Density-matrix bounds for HCCCHNH as the C1–N bond stretches, (6e, 6o)

The model geometry is planar Cs, with these bond lengths in Å: C1–N 1.28; C1–C2 1.42; C2–C3 1.20; N–H1 1.02; C1–H2 1.07; C3–H3 1.05. Angles: C1–C2–C3 180°, C2–C3–H3 180°, C2–C1–N 124°, H2–C1–N 117°, H1–N–C1 116°. Dihedral: C2–C1–N–H1 0°. From there C1–N is set to r = 1.1, 1.28, 1.5, 1.9, 2.2, 2.6 and 3.2 Å, the pieces moving rigidly. At each point H is the Coulomb Hamiltonian of 6 electrons in the 6 natural orbitals of a ¹A′ CASSCF/cc-pVDZ solution, with 11 inner orbitals (10 a′, 1 a″) kept full. This finite model is defined by its integrals in double precision, and its lower bounds say nothing about the continuum.

Orbitals at 1.28 Å (Cs labels; main atomic weights):
1 (a′): σ(C1–N); N 2p 50%, C1 2p 27%
2 (a′): σ(N–H1); N 2p 55%, H1 1s 33%
3 (a″): π(C1–N); N 2p 54%, C1 2p 43%
4 (a″): π*(C1–N); C1 2p 49%, N 2p 45%
5 (a′): σ*(C1–N, N–H1); H1 1s 36%, N 2s 22%, N 2p 17%
6 (a′): σ*(C1–N, N–H1); N 2p 38%, H1 1s 20%, C1 2p 18%

E(r) is H's lowest singlet eigenvalue, in millihartree (mEh) from −169.715 hartree. The correlation energy will mean its depth below the restricted Hartree–Fock solution of H that is reached from Φ, the closed-shell determinant of these orbitals with most weight in that state. How do the lower bounds hold up along this path, and do MP2 or coupled cluster fall below them?

Energy bounds are rounded outwards (lower ones down, upper ones up), and MP2, CCSD and CCSD(T) energies towards E. The bounds' gaps, and the percentages that follow, come from the printed numbers.

⟨H⟩ is linear in the one- and two-electron density matrices (the moments), so its minimum under conditions that every state obeys is a lower bound, here certified in interval arithmetic. The minimizing moments are called the optimum. With annihilators a, occupations n = a†a and their total N, ⟨B†B⟩ ≥ 0 for any linear combination B of monomials aa (D), a†a† (Q) or a†a (G). For aaa (T1) or a†aa (T2), the three-electron terms cancel in ⟨B†B + BB†⟩ ≥ 0. The moments are spin-invariant, and obey the sum rules ⟨X(N − 6)⟩ = ⟨XS_z⟩ = 0 for X = 1 or a†a.

Full CI gives the trial state Ψ (¹A′), which is numerically exact, so the gaps below are the lower bounds' own slack.
r | natural occupations | weight of Φ | correlation energy | E ≤
1.1 Å | 1.99 1.98 1.96 0.04 0.02 0.01 | 0.96 | 75.9 | −25.817
1.28 Å | 1.98 1.98 1.93 0.07 0.02 0.02 | 0.94 | 93.8 | −94.141
1.5 Å | 1.98 1.96 1.86 0.14 0.04 0.02 | 0.90 | 121 | −60.155
1.9 Å | 1.98 1.88 1.64 0.36 0.12 0.02 | 0.76 | 182 | 46.850
2.2 Å | 1.97 1.71 1.38 0.62 0.29 0.03 | 0.58 | 190 | 95.565
2.6 Å | 1.97 1.40 1.14 0.86 0.60 0.03 | 0.36 | 179 | 118.261
3.2 Å | 1.97 1.15 1.03 0.97 0.85 0.03 | 0.24 | 178 | 124.059

Lower bounds, with each gap as a share of the correlation energy:
r | DQ | DQG | DQG+T1 | DQG+T1+T2
1.1 Å | −295 (355%) | −29.39 (4.7%) | −26.769 (1.3%) | −25.956 (0.18%)
1.28 Å | −424 (352%) | −99.03 (5.2%) | −95.656 (1.6%) | −94.388 (0.26%)
1.5 Å | −472 (340%) | −67.23 (5.8%) | −62.51 (1.9%) | −60.662 (0.42%)
1.9 Å | −536 (320%) | 35.58 (6.2%) | 43.39 (1.9%) | 45.581 (0.70%)
2.2 Å | −602 (367%) | 85.99 (5.0%) | 92.99 (1.4%) | 94.437 (0.59%)
2.6 Å | −686 (449%) | 110.67 (4.2%) | 117.506 (0.42%) | 117.928 (0.19%)
3.2 Å | −774 (505%) | 120.52 (2.0%) | 123.947 (0.063%) | 124.018 (0.023%)
mean seconds | 0.02 | 0.05 | 0.08 | 0.4

Next is the DQG optimum, uncertified. An eigenvalue is the least value of a condition's mean square over B with coefficients of norm 1 (– if above −10⁻⁵).
r | DQG gap | largest difference from Ψ's occupations | T1 eigenvalue | T2 eigenvalue | gap closed by T1
1.1 Å | 3.573 | 0.0037 | −0.0030 | −0.0045 | 73%
1.28 Å | 4.889 | 0.0073 | −0.0038 | −0.0055 | 69%
1.5 Å | 7.075 | 0.014 | −0.0053 | −0.0089 | 67%
1.9 Å | 11.27 | 0.017 | −0.017 | −0.028 | 69%
2.2 Å | 9.575 | 0.0076 | −0.028 | −0.045 | 73%
2.6 Å | 7.591 | 0.050 | −0.054 | −0.090 | 90%
3.2 Å | 3.539 | 0.049 | −0.055 | −0.093 | 97%

At 1.28 Å, Ψ has the leading weights |222000⟩ 0.945, |220200⟩ 0.028, |121110⟩ 0.0049 (digits are occupations of that point's natural orbitals, in order). The DQG optimum violates T2, for example on orbitals 1 [σ(C1–N)], 2 [σ(N–H1)] and 6 [σ*(C1–N, N–H1)]. Take B₁ = a†₁↓a₆↑a₂↑ and B₂ = a†₂↓a₆↑a₂↑ (braces are anticommutators).
rounded mean of | Ψ | DQG
{B₁†, B₁} = (1−n₁↓)n₂↑n₆↑ + n₁↓(1−n₂↑)(1−n₆↑) = n₁↓ − n₁↓n₂↑ − n₁↓n₆↑ + n₂↑n₆↑ | 0.0055 | 0.0040
{B₂†, B₂} = n₂↑(1−n₂↓)n₆↑ + (1−n₂↑)n₂↓(1−n₆↑) | 0.0016 | 0.0009
{B₁†, B₂} = −[n₂↑n₆↑ − (1−n₂↑)(1−n₆↑)]a†₂↓a₁↓ = (1 − n₂↑ − n₆↑)a†₂↓a₁↓ | −0.0024 | −0.0032
In the last column the cross term's size exceeds the Cauchy–Schwarz limit √(0.0040×0.0009) = 0.0019. For B = B₁ + B₂, ⟨B†B + BB†⟩ = 0.0040 + 0.0009 − 2×0.0032 = −0.0015, against 0.0023 in Ψ. Alone, this 2×2 block gives E ≥ −98.95, closing 1.6% of the gap.

That optimum also violates T1, for example on orbitals 2 [σ(N–H1)] and 5, 6 [σ*(C1–N, N–H1)]. Take B₁ = a₆↓a₆↑a₂↑ and B₂ = a₆↑a₅↓a₂↑.
rounded mean of | Ψ | DQG
{B₁†, B₁} = n₂↑n₆↑n₆↓ + (1−n₂↑)(1−n₆↑)(1−n₆↓) = 1 − n₂↑ − n₆↑ − n₆↓ + n₂↑n₆↑ + n₂↑n₆↓ + n₆↑n₆↓ | 0.0045 | 0.0030
{B₂†, B₂} = n₂↑n₅↓n₆↑ + (1−n₂↑)(1−n₅↓)(1−n₆↑) | 0.0022 | 0.0020
{B₁†, B₂} = −[n₂↑n₆↑ − (1−n₂↑)(1−n₆↑)]a†₆↓a₅↓ = (1 − n₂↑ − n₆↑)a†₆↓a₅↓ | 0.0028 | 0.0034
In the last column the cross term's size exceeds the Cauchy–Schwarz limit √(0.0030×0.0020) = 0.0024. For B = B₁ − B₂, ⟨B†B + BB†⟩ = 0.0030 + 0.0020 − 2×0.0034 = −0.0018, against 0.0011 in Ψ. Alone, this 2×2 block gives E ≥ −98.96, closing 1.4% of the gap.

At 1.9 Å, where the DQG gap is largest in mEh, Ψ has the leading weights |222000⟩ 0.763, |220200⟩ 0.145, |211110⟩ 0.037. The DQG optimum violates T1, for example on orbitals 2 [σ(C1–N)], 3 [π(C1–N)], 4 [π*(C1–N)] and 5 [σ*(C1–N)]. Take B₁ = a₅↑a₂↓a₂↑ and B₂ = a₄↓a₃↑a₂↑.
rounded mean of | Ψ | DQG
{B₁†, B₁} = n₂↑n₂↓n₅↑ + (1−n₂↑)(1−n₂↓)(1−n₅↑) = 1 − n₂↑ − n₂↓ − n₅↑ + n₂↑n₂↓ + n₂↑n₅↑ + n₂↓n₅↑ | 0.001 | 0.000
{B₂†, B₂} = n₂↑n₃↑n₄↓ + (1−n₂↑)(1−n₃↑)(1−n₄↓) | 0.002 | −0.002
{B₁†, B₂} = [n₂↑ + (1−n₂↑)]a†₂↓a†₅↑a₄↓a₃↑ = a†₂↓a†₅↑a₄↓a₃↑ | −0.001 | −0.007
The last column's −0.002 for B₂ is already impossible, and the cross term makes it worse. For B = B₁ + B₂, ⟨B†B + BB†⟩ = 0.000 − 0.002 − 2×0.007 = −0.016, against 0.001 in Ψ. Alone, this 2×2 block gives E ≥ 36.45, closing 7.7% of the gap.

That optimum also violates T2, for example on orbitals 2 [σ(C1–N)], 3 [π(C1–N)], 4 [π*(C1–N)] and 5 [σ*(C1–N)]. Take B₁ = a†₅↓a₄↑a₃↑ and B₂ = a†₃↓a₃↑a₂↑.
rounded mean of | Ψ | DQG
{B₁†, B₁} = n₃↑n₄↑(1−n₅↓) + (1−n₃↑)(1−n₄↑)n₅↓ = n₅↓ + n₃↑n₄↑ − n₃↑n₅↓ − n₄↑n₅↓ | 0.002 | 0.000
{B₂†, B₂} = n₂↑n₃↑(1−n₃↓) + (1−n₂↑)(1−n₃↑)n₃↓ | 0.002 | −0.001
{B₁†, B₂} = −[n₃↑ + (1−n₃↑)]a†₃↓a†₄↑a₅↓a₂↑ = −a†₃↓a†₄↑a₅↓a₂↑ | 0.001 | 0.007
The last column's −0.001 for B₂ is already impossible, and the cross term makes it worse. For B = B₁ − B₂, ⟨B†B + BB†⟩ = 0.000 − 0.001 − 2×0.007 = −0.015, against 0.002 in Ψ. Alone, this 2×2 block gives E ≥ 36.39, closing 7.2% of the gap.

At 3.2 Å, Ψ has the leading weights |222000⟩ 0.237, |211110⟩ 0.234, |220200⟩ 0.214. The DQG optimum violates T2, for example on orbitals 2 [σ(C1–N)], 3 [π(C1–N)], 4 [π*(C1–N)] and 5 [σ*(C1–N)]. Take B₁ = a†₅↓a₃↑a₂↑ and B₂ = a†₃↓a₄↑a₃↑.
rounded mean of | Ψ | DQG
{B₁†, B₁} = n₂↑n₃↑(1−n₅↓) + (1−n₂↑)(1−n₃↑)n₅↓ = n₅↓ + n₂↑n₃↑ − n₂↑n₅↓ − n₃↑n₅↓ | 0.387 | 0.502
{B₂†, B₂} = n₃↑(1−n₃↓)n₄↑ + (1−n₃↑)n₃↓(1−n₄↑) | 0.159 | 0.023
{B₁†, B₂} = [n₃↑ + (1−n₃↑)]a†₂↑a†₃↓a₅↓a₄↑ = a†₂↑a†₃↓a₅↓a₄↑ | −0.246 | −0.182
In the last column the cross term's size exceeds the Cauchy–Schwarz limit √(0.502×0.023) = 0.107. For B = B₁ + 2B₂, ⟨B†B + BB†⟩ = 0.502 + 4×0.023 − 4×0.182 = −0.134, against 0.039 in Ψ. Alone, this 2×2 block, the better of two tried, gives E ≥ 120.68, closing 4.5% of the gap.

MP2, CCSD (iterated from the CISD amplitudes) and CCSD(T) are floating-point values for the same H, on the restricted Hartree–Fock solution that Φ relaxes to. A value below a lower bound is marked with the first rung that shows it. A – means that the method was not run, the reference being too poor, or did not converge. Unmarked values lie above E.
r | HOMO–LUMO gap (hartree) | MP2 | CCSD | CCSD(T)
1.1 Å | 0.92 | −13.5 | −25.53 | −25.621
1.28 Å | 0.71 | −78.8 | −93.60 | −93.71
1.5 Å | 0.54 | −41.8 | −58.87 | −59.00
1.9 Å | 0.36 | 90.8 | 53.2 | 45.35 < DQG+T1+T2
2.2 Å | 0.37 | 251.0 | 112.6 | 19.2 < DQG
2.6 Å | 0.42 | 278.3 | – | –
3.2 Å | 0.42 | 285.2 | – | –
CCSD(T) is below this H's exact energy at 1.9 Å and 2.2 Å, at 2.2 Å by at least 94.437 − 19.2 = 75.237 mEh (40% of the correlation energy).

One point's lower bound and another's upper bound enclose E(3.2 Å) − E(1.28 Å), which the trial energies put at 218.2.
conditions | at least | at most | width over that
DQG | 120.52 − (−94.141) = 214.661 | 124.059 − (−99.03) = 223.089 | 3.9%
DQG+T1 | 123.947 − (−94.141) = 218.088 | 124.059 − (−95.656) = 219.715 | 0.75%
DQG+T1+T2 | 124.018 − (−94.141) = 218.159 | 124.059 − (−94.388) = 218.447 | 0.13%
DQG proves that 1.28 Å is the lowest of these points in this orbital space, whereas DQ cannot rule out 1.1 Å, 1.5 Å, 1.9 Å, 2.2 Å, 2.6 Å or 3.2 Å.